Barta's bound for the Heisenberg model on a 16-site fragment of the simple cubic lattice

For 16 spins 1/2, H = Σ Sᵢ·Sⱼ over 23 bonds: 1–2, 1–4, 2–3, 2–6, 3–8, 4–6, 4–9, 5–6, 5–10, 6–7, 6–8, 6–11, 7–12, 8–13, 9–11, 9–14, 10–11, 11–12, 11–13, 11–15, 13–16, 14–15, 15–16. Bound the lowest energy E with total Sᶻ = 0, and the step from E to the lowest energy with Sᶻ = 1.

Bounds are rounded outwards (lower ones down, upper ones up) unless marked “about”. Errors and the step's range come from the printed bounds.

Rotating the sublattice {1,3,6,9,10,12,13,15} by π about z (Marshall) makes every exchange element −1/2, so E ≥ min Hψ/ψ for any ψ > 0 on the 12,870 configurations with 8 spins down. By Lieb–Mattis the ground state has spin (8 − 8)/2 = 0, so E is its energy. If a counts antiparallel bonds, ψ = 1 has Hψ/ψ = 5.75 − a. As a is at most 23 and averages 23×2×8×8/(16×15) = 184/15, −17.25 ≤ E ≤ −6.516.

Take ψ = tᵃ with t = 1.23. Exchanging an antiparallel bond's spins adds −½t^(the change in a) to the diagonal energy. The worst configuration at each a:
a | configurations | down spins of the worst | Hψ/ψ
23 | 2 | {1,3,6,9,10,12,13,15} | −5.75 − ½(2t⁻² + 8t⁻³ + 2t⁻⁴ + 4t⁻⁶ + 6t⁻⁷ + t⁻¹⁰) ≥ −10.343
21 | 4 | {1,3,6,7,9,10,13,15} | −4.75 − ½(t² + t⁻² + 8t⁻³ + 4t⁻⁴ + 6t⁻⁵ + t⁻⁶) ≥ −10.071
20 | 16 | {2,4,5,7,8,11,13,14} | −4.25 − ½(t³ + 2t⁻¹ + 2t⁻² + 5t⁻³ + 3t⁻⁴ + 2t⁻⁵ + 2t⁻⁶ + 2t⁻⁷ + t⁻⁸) ≥ −9.628
19 | 46 | {1,3,5,6,7,9,13,15} | −3.75 − ½(2t² + t⁻² + 14t⁻³ + 2t⁻⁴) ≥ −9.792
18 | 104 | {2,4,7,8,9,10,13,15} | −3.25 − ½(2 + 8t⁻¹ + 2t⁻² + 6t⁻³) ≥ −9.776
17 | 250 | {1,3,5,7,9,11,13,15} | −2.75 − ½(t² + 6 + 8t⁻¹ + 2t⁻²) ≥ −10.420
16 | 548 | {1,3,6,7,9,10,11,15} | −2.25 − ½(t⁵ + t² + t + 2 + 4t⁻¹ + 2t⁻² + 5t⁻³) ≥ −9.660
15 | 914 | {1,3,7,9,10,11,13,15} | −1.75 − ½(t⁶ + 3t² + 2 + 8t⁻¹ + t⁻²) ≥ −10.334
14 | 1580 | {2,6…11,15} | −1.25 − ½(2t³ + 2t² + 2t + 4 + 4t⁻¹) ≥ −9.480
13 | 2250 | {1,3,9…13,15} | −0.75 − ½(t¹⁰ + 2t² + 2 + 8t⁻¹) ≥ −10.478
12 | 2344 | {1,3,9…14} | −0.25 − ½(t⁸ + t³ + 3t² + 2t + 1 + 4t⁻¹) ≥ −9.426
11 | 2118 | {1,3,4,9…13} | 0.25 − ½(t⁶ + 2t⁵ + t³ + 2t² + 2t + 1 + 2t⁻¹) ≥ −9.284
10 | 1488 | {2,4…9,14} | 0.75 − ½(t⁸ + t⁵ + t³ + 3t² + t + 3t⁻¹) ≥ −8.312
9 | 794 | {3…9,14} | 1.25 − ½(t⁶ + t⁵ + t⁴ + 3t³ + 2t² + t) ≥ −7.953
8 | 282 | {4,5,6,8,9,10,11,13} | 1.75 − ½(2t⁵ + 2t⁴ + 4t³) ≥ −7.076
7 | 96 | {1,2,4,5,6,7,9,14} | 2.25 − ½(t⁶ + 2t⁵ + 2t³ + 2t²) ≥ −5.671
6 | 28 | {4,5,6,7,9,10,11,12} | 2.75 − ½(4t⁵ + 2t³) ≥ −4.742
5 | 6 | {1…8} | 3.25 − ½(t¹⁰ + 2t⁴ + 2t²) ≥ −4.515
So E ≥ −10.478. Raising t worsens the row a = 13, and lowering it a = 17. Numerically, those values of a hold 6.6% and 14% of the true state's weight.

For comparison, H is the sum of the stars of 2, 3 and 6 bonds around {1,3,6,9,10,12,13,15}, with the minima −(2 + 2)/4, −(3 + 2)/4 and −(6 + 2)/4, so E ≥ −4×1 − 3×1.25 − 2 = −9.75.

The eigenvector certifies −8.74840 ≤ E ≤ −8.74839. Barta's and Rayleigh's bounds, each optimized, with parameters counted after symmetry and errors relative to that upper end:
  tᵃ (1 parameter): −10.424 (19%) and −8.195 (6.3%)
  a factor per bond (8 parameters, 0.2 s): −9.589 (9.6%) and −8.563 (2.1%)
  + pairs at distance 2 (19 parameters, 0.2 s): −9.248 (5.7%) and −8.658 (1.0%)
  + all pairs (28 parameters, 0.3 s): −9.117 (4.2%) and −8.700 (0.55%)
Rayleigh's best t is about 1.379, and at its unrounded value Barta's bound is about −19.0.

With 7 spins down, such functions give [−8.777, −8.285]. So by them alone the singlet–triplet gap lies between −8.777 + 8.7 = −0.077 and −8.285 + 9.117 = 0.832, which doesn't even show its sign. That sector's eigenvector certifies [−8.32042, −8.32041], and the two eigenvectors narrow the difference to [0.42797, 0.42799].